A particle in a convex quadrilateral

The vertices are A(0, 0), B(3, 0), C(5, 2) and D(1, 1). Bound the lowest eigenvalue λ of the continuum −∇² with hard walls.

Bounds are rounded outwards (lower ones down, upper ones up), and mean energies are rounded up. Gaps and errors come from the printed bounds.

Each side has a linear function d that vanishes on it, and a point's distance from it is d/|∇d|.

side | function | length | value at (2, 1/2) | length/distance
AB | d₁ = y | 3 | 1/2 | 6
BC | d₂ = y + 3 − x | 2√2 | 3/2 | 8/3
CD | d₃ = x + 3 − 4y | √17 | 3 | 17/3
DA | d₄ = x − y | √2 | 3/2 | 4/3

The area is S = 4.5, the perimeter P = 11.366, and the last column adds up to Q = 15.667. As 3d₁ + d₂ + d₃ = 6, the inradius is R ≤ 6/(3 + √2 + √17) ≤ 0.7028. With j = 2.4048255… the first zero of J₀, the classical inequalities for convex regions give:

name | inequality | bound
Hersch | λ ≥ (π/2R)² | 4.995
Makai | λ ≥ (πP/4S)² | 3.935
Faber–Krahn | λ ≥ πj²/S | 4.037
Pólya–Szegő | λ ≤ j²Q/2S | 10.07
Pólya | λ ≤ (πP/2S)² | 15.75

Next, |∇ψ|² = (∂yψ)² + (∂xψ)². The longest chords in these directions are (3/2)×(0, 1) (between B and (3, 3/2)) and 3×(1, 0) (between D and (4, 1)). On a chord t×v, the squared derivative along v costs at least π²/t², so λ ≥ π²(4/9 + 1/9) ≥ 5.483.

Barta's bound is the infimum of −∇²φ/φ for a positive φ. With φ = d₁^0.7 d₂^0.4 d₃ that ratio is

0.21/d₁² + 0.48/d₂² − 0.56/(d₁d₂) + 5.6/(d₁d₃) + 4/(d₂d₃).

Exact Bernstein coefficients on 19 triangles show it to be at least 4.23. At (2.7, 0.7), where d = (0.7, 1, 2.9, 2), it is 4.247. This bound is below Hersch's.

Crouzeix–Raviart elements prove λ₂ ≥ 10.8, so Temple's bound is mean − variance/(10.8 − mean). The trial states are d₁d₂d₃d₄ times a polynomial. The mean energy and variance below belong to the polynomial that is best for Temple, and Rayleigh's upper bound has its own.

degree | terms | mean | variance | Temple | Rayleigh | gap/Rayleigh | time
0 | 1 | 8.583 | 51.0 | no bound | 8.583 | – | 6 ms
1 | 3 | 7.988 | 30.9 | no bound | 7.976 | – | 7 ms
2 | 6 | 7.585 | 12.014 | 3.848 | 7.390 | 48% | 8 ms
4 | 15 | 7.321 | 4.952 | 5.897 | 7.170 | 18% | 10 ms
6 | 28 | 7.233 | 3.044 | 6.379 | 7.141 | 11% | 30 ms
8 | 45 | 7.205 | 2.283 | 6.569 | 7.1355 | 7.9% | 40 ms

Lehmann–Goerisch with 576 quintic finite-element functions gives 7.133093 ≤ λ ≤ 7.133118. Measured from the latter, Temple's error at degree 8 is about 240 times Rayleigh's. At D, with 149.0°, ψ grows as r^1.21, but these polynomials as r².